Building the Kantorovich potential of four electrons on 8 sites of a triangular lattice

A finite lattice model has four electrons, at most one per site. Along two unit vectors at 60°, the sites are A (2,0), B (3,0), C (1,1), D (2,1), E (0,2), F (2,2), G (3,2), H (1,3):

    A B
   C D
  E   F G
     H

The Coulomb pair energy 60/r is rounded to w = 60, 35, 30, 23, 20 at squared distances r² = 1, 3, 4, 7, 9. The mean occupations are ρ = A 0.4, B 0.6, C 0.6, D 0.6, E 0.6, F 0.4, G 0.2, H 0.6. A plan is a mixture of configurations (lists of occupied sites) with these means, and V is the least mean repulsion of any plan. No quantum state with these occupations has less.

The pair energies are
   B  C  D  E  F  G  H
A 60 60 60 30 30 23 23
B    35 60 23 35 30 23
C       60 60 35 23 30
D          35 60 35 35
E             30 20 35
F                60 60
G                   35

Given any potential u on the sites, call a configuration's repulsion minus its sum of u its net energy. If c is the lowest of the 70 net energies, averaging gives V ≥ c + Σ u_i ρ_i. Start from u = 0. The lowest configurations are AEGH, BEGH, so V ≥ c = 30 + 23 + 23 + 20 + 35 + 35 = 166.

If every lowest configuration has at most k electrons in a set S, but ρ(S) > k, raising u on S by δ gains δ(ρ(S) − k), until a fuller configuration ties. Each step scans many sets for an S with a large gain. It lists the configurations that are lowest, then one that ties with them soonest and its present net energy. A site written twice counts double, and is raised by 2δ.
1. S = CDEF has ρ = 2.2 but gets 1 from AEGH, BEGH. BCEG has 2 there, at 191, so δ = 25. Now u = (0, 0, 25, 25, 25, 25, 0, 0), c = 141, V ≥ 196.
2. S = ABCD has ρ = 2.2 but gets at most 2 from AEGH, BCEG, BEGH. BCDG has 3 there, at 243 − 25 − 25 = 193, so δ = 52. Now u = (52, 52, 77, 77, 25, 25, 0, 0), c = 37, V ≥ 206.4.
3. S = AEH has ρ = 1.6 but gets at most 1 from BCDG, BCDH, BCEG. ADEG has 2 there, at 203 − 52 − 77 − 25 = 49, so δ = 12. Now u = (64, 52, 77, 77, 37, 25, 0, 12), c = 25, V ≥ 213.6.
4. S = FGH has ρ = 1.2 but gets 1 from ADEG, BCDH, BCEG. BCGH has 2 there, at 176 − 52 − 77 − 12 = 35, so δ = 10. Now u = (64, 52, 77, 77, 37, 35, 10, 22), c = 15, V ≥ 215.6.
5. S = EFH has ρ = 1.6 but gets 1 from ADEG, BCDH, BCEG, BCGH. BCEF has 2 there, at 218 − 52 − 77 − 37 − 35 = 17, so δ = 2. Now u = (64, 52, 77, 77, 39, 37, 10, 24), c = 13, V ≥ 216.8.
6. S = AFH has ρ = 1.4 but gets at most 1 from ADEG, BCDH, BCEF, BCEG, BCGH. ABCH has 2 there, at 231 − 64 − 52 − 77 − 24 = 14, so δ = 1. Now u = (65, 52, 77, 77, 39, 38, 10, 25), c = 12, V ≥ 217.2.
7. S = DFFGH has ρ = 2.2 but gets at most 2 from ABCH, ADEG, ADEH, BCDH, BCEF, BCGH. ADEF has 3 there, at 245 − 65 − 77 − 39 − 38 = 26, so δ = 14. Now u = (65, 52, 77, 91, 39, 66, 24, 39), c = −16, V ≥ 220.

The lowest configurations can now be mixed into ρ, and such a plan attains the bound:
probability | configuration | repulsion | sum of u
0.2 | ADEG | 60 + 30 + 23 + 35 + 35 + 20 = 203 | 219
0.2 | ADEH | 60 + 30 + 23 + 35 + 35 + 35 = 218 | 234
0.2 | BCDH | 35 + 60 + 23 + 60 + 30 + 35 = 243 | 259
0.2 | BCEF | 35 + 23 + 35 + 60 + 35 + 30 = 218 | 234
0.2 | BCFH | 35 + 35 + 23 + 35 + 30 + 60 = 218 | 234
Hence V = 0.2·203 + 0.2·218 + 0.2·243 + 0.2·218 + 0.2·218 = 220, which is 59.88 below the mean field, Σ_{i<j} w_ij ρ_i ρ_j = 279.88. Relative to that 59.88, the gap was 90% initially, 23% after step 2, 7.3% after step 4 and 4.7% after step 6.

A state with this density exceeds V by its mean net energy above c. The next configurations are ABEF (2 above), CDGH (3 above), ACGH (5 above), BDEH (6 above), ACFH (7 above) and ADGH (8 above). So any state with this density, quantum or classical, whose repulsion is at most 220.2 has at least 90% of its probability on the seven lowest ones.